Building a superpotential for a donor with a Gaussian central cell, one function at a time

In the continuum in three dimensions, H = −½∇² + V(r) in atomic units, with V(r) = −1/r − 0.5e^(−4r²). Bound the lowest level E with ℓ = 0 and with ℓ = 1 by factorizing H. Errors are relative to the binding energy.

Bounds are rounded outwards (lower ones down, upper ones up). Errors come from the printed numbers, unless stated otherwise.

For ℓ = 0 and any φ(r), let A = d/dr − 1/r + φ. On reduced radial functions H = ½A†A + L, where L = V + ½(φ′ + 2φ/r − φ²), so E ≥ inf L (Barta), as A†A ≥ 0. If the solution of Au = 0 has a finite norm and energy, it gives the upper bound ⟨L⟩. Maximizing inf L is a convex problem. Of 27 candidate terms, each step adds the one that does best and can be rounded and proved in interval arithmetic, with near ties going to the shorter formula. A few of the others, picked by rank, are compared with it, using unrounded and uncertified optima. The tables give each step's bounds, L at a few radii, and the time to round and prove the lower bound. Errors are measured from the middle of the node count's interval.

1. Alone, 1/(5 + r) leaves an error of 13%. Using a constant instead would make it about the same, and using e^(−0.2r) instead would make it 1.2 times as large. With φ = 6.8/(5 + r), L = −1/r + 6.8/(r(5 + r)) − 26.52/(5 + r)² − 0.5e^(−4r²) ≥ −0.613, tightest at r ≈ 1.0. Here u = r (5 + r)^(−6.8).
2. Adding r/√(0.25 + r²) removes 68% of the error. That gain would be 96% as large with a constant, 91% with e^(−0.5r) and under 1% with 1/r. With φ = 5/(5 + r) + 0.284r/√(0.25 + r²), L = −1/r + 0.426/√(0.25 + r²) + 5/(r(5 + r)) − 0.040328r²/(0.25 + r²) − 1.42r/((5 + r)√(0.25 + r²)) − 15/(5 + r)² − 0.142r²/(0.25 + r²)^(3/2) − 0.5e^(−4r²) ≥ −0.566, tightest at r ≈ 0.42 and 1.3. Here u = r (5 + r)⁻⁵ exp(−0.284√(0.25 + r²)).
3. Adding r e^(−r) removes 71% of the error. That gain would be 76% as large with e^(−2r), 33% with r e^(−0.04r²) and 6.7% with 1/r. With φ = 5/(5 + r) + 0.5r/√(0.25 + r²) − 0.474r e^(−r), φ′ = −5/(5 + r)² + 1/(1 + 4r²)^(3/2) + 0.474(r − 1)e^(−r) and L ≥ −0.55, tightest at r ≈ 0.48 and 1.9.
4. Adding 1/(0.5 + r) removes 55% of the error. That gain would be 80% as large with r/(1 + r²). With φ = 1.6/(5 + r) + 0.826r/√(0.25 + r²) − 0.386r e^(−r) + 0.359/(0.5 + r), φ′ = −1.6/(5 + r)² + 1.652/(1 + 4r²)^(3/2) + 0.386(r − 1)e^(−r) − 1.436/(1 + 2r)² and L ≥ −0.5465, tightest at r ≈ 0.53, 1.4 and 3.3.

A validated node count gives −0.54360992 < E < −0.54360991.
step | lower | error | upper | error | L(0.2) | L(0.61) | L(1.2) | L(2.2) | L(4) | time
1 | −0.613 | 13% | −0.5346 | 1.7% | 0.132 | −0.608 | −0.611 | −0.537 | −0.389 | 10 ms
2 | −0.566 | 4.1% | −0.5404 | 0.59% | −0.525 | −0.555 | −0.564 | −0.530 | −0.422 | 40 ms
3 | −0.55 | 1.2% | −0.543565 | 0.0083% | −0.4975 | −0.5452 | −0.5447 | −0.5497 | −0.5298 | 70 ms
4 | −0.5465 | 0.53% | −0.5436060 | 0.00072% | −0.5329 | −0.5452 | −0.5455 | −0.5439 | −0.5444 | 0.2 s

Refitting without one term multiplies the final unrounded error by 1.3 (1/(5 + r)), 5.7 (r/√(0.25 + r²)), 6.2 (r e^(−r)) and 2.3 (1/(0.5 + r)). At step 4 the dual optimum (uncertified), the lowest-energy distribution that these terms can't rule out, puts probabilities 0.016, 0.266, 0.583 and 0.135 at r ≈ 0.127, 0.528, 1.39 and 3.33. Its ⟨r⟩ ≈ 1.40 and ⟨V⟩ ≈ −1.14 compare with the true 1.39 and −1.13.

For ℓ = 1, L = V + ½(φ′ + 4φ/r − φ²).

1. Alone, 1/(20 + r) leaves an error of 8.6%. Using e^(−0.05r) instead would make it 1.2 times as large, and using a constant instead would make it 2.7 times as large. With φ = 12/(20 + r), L = −1/r + 24/(r(20 + r)) − 78/(20 + r)² − 0.5e^(−4r²) ≥ −0.136, tightest at r ≈ 3.8. Here u = r² (20 + r)⁻¹².
2. Adding r e^(−0.5r) removes 76% of the error. That gain would be 94% as large with r/(4 + r²). With φ = 14.2/(20 + r) − 0.155r e^(−0.5r), L = −1/r + 28.4/(r(20 + r)) − 0.3875e^(−0.5r) + 0.03875r e^(−0.5r) − 107.92/(20 + r)² + 2.201r e^(−0.5r)/(20 + r) − 0.0120125r²e^(−r) − 0.5e^(−4r²) ≥ −0.1278, tightest at r ≈ 2.7 and 6.2. Here u = r² (20 + r)^(−14.2) exp(−0.62e^(−0.5r) − 0.31r e^(−0.5r)).
3. Adding r/√(400 + r²) removes 63% of the error. That gain would be 94% as large with a constant. With φ = 11.9/(20 + r) − 0.064r e^(−0.5r) + 0.221r/√(400 + r²), φ′ = −11.9/(20 + r)² + 0.032(r − 2)e^(−0.5r) + 88.4/(400 + r²)^(3/2) and L ≥ −0.12617, tightest at r ≈ 0.46, 2.8 and 6.6.

A validated node count gives −0.1252159 < E < −0.1252158.
step | lower | error | upper | error | L(1) | L(2.8) | L(4.7) | L(7.2) | L(10) | time
1 | −0.136 | 8.6% | −0.1237 | 1.2% | −0.043 | −0.131 | −0.134 | −0.122 | −0.107 | 20 ms
2 | −0.1278 | 2.1% | −0.12502 | 0.16% | −0.0539 | −0.1278 | −0.1271 | −0.1273 | −0.1204 | 40 ms
3 | −0.12617 | 0.76% | −0.125198 | 0.014% | −0.0943 | −0.12616 | −0.12581 | −0.12612 | −0.12419 | 90 ms

At step 3 the dual optimum (uncertified), the lowest-energy distribution that these terms can't rule out, puts probabilities 0.006, 0.438 and 0.556 at r ≈ 0.461, 2.81 and 6.68. Its ⟨r⟩ ≈ 4.95 and ⟨V⟩ ≈ −0.253 compare with the true 4.99 and −0.251.

These factorizations alone put the excitation energy between 0.4174 and 0.4214.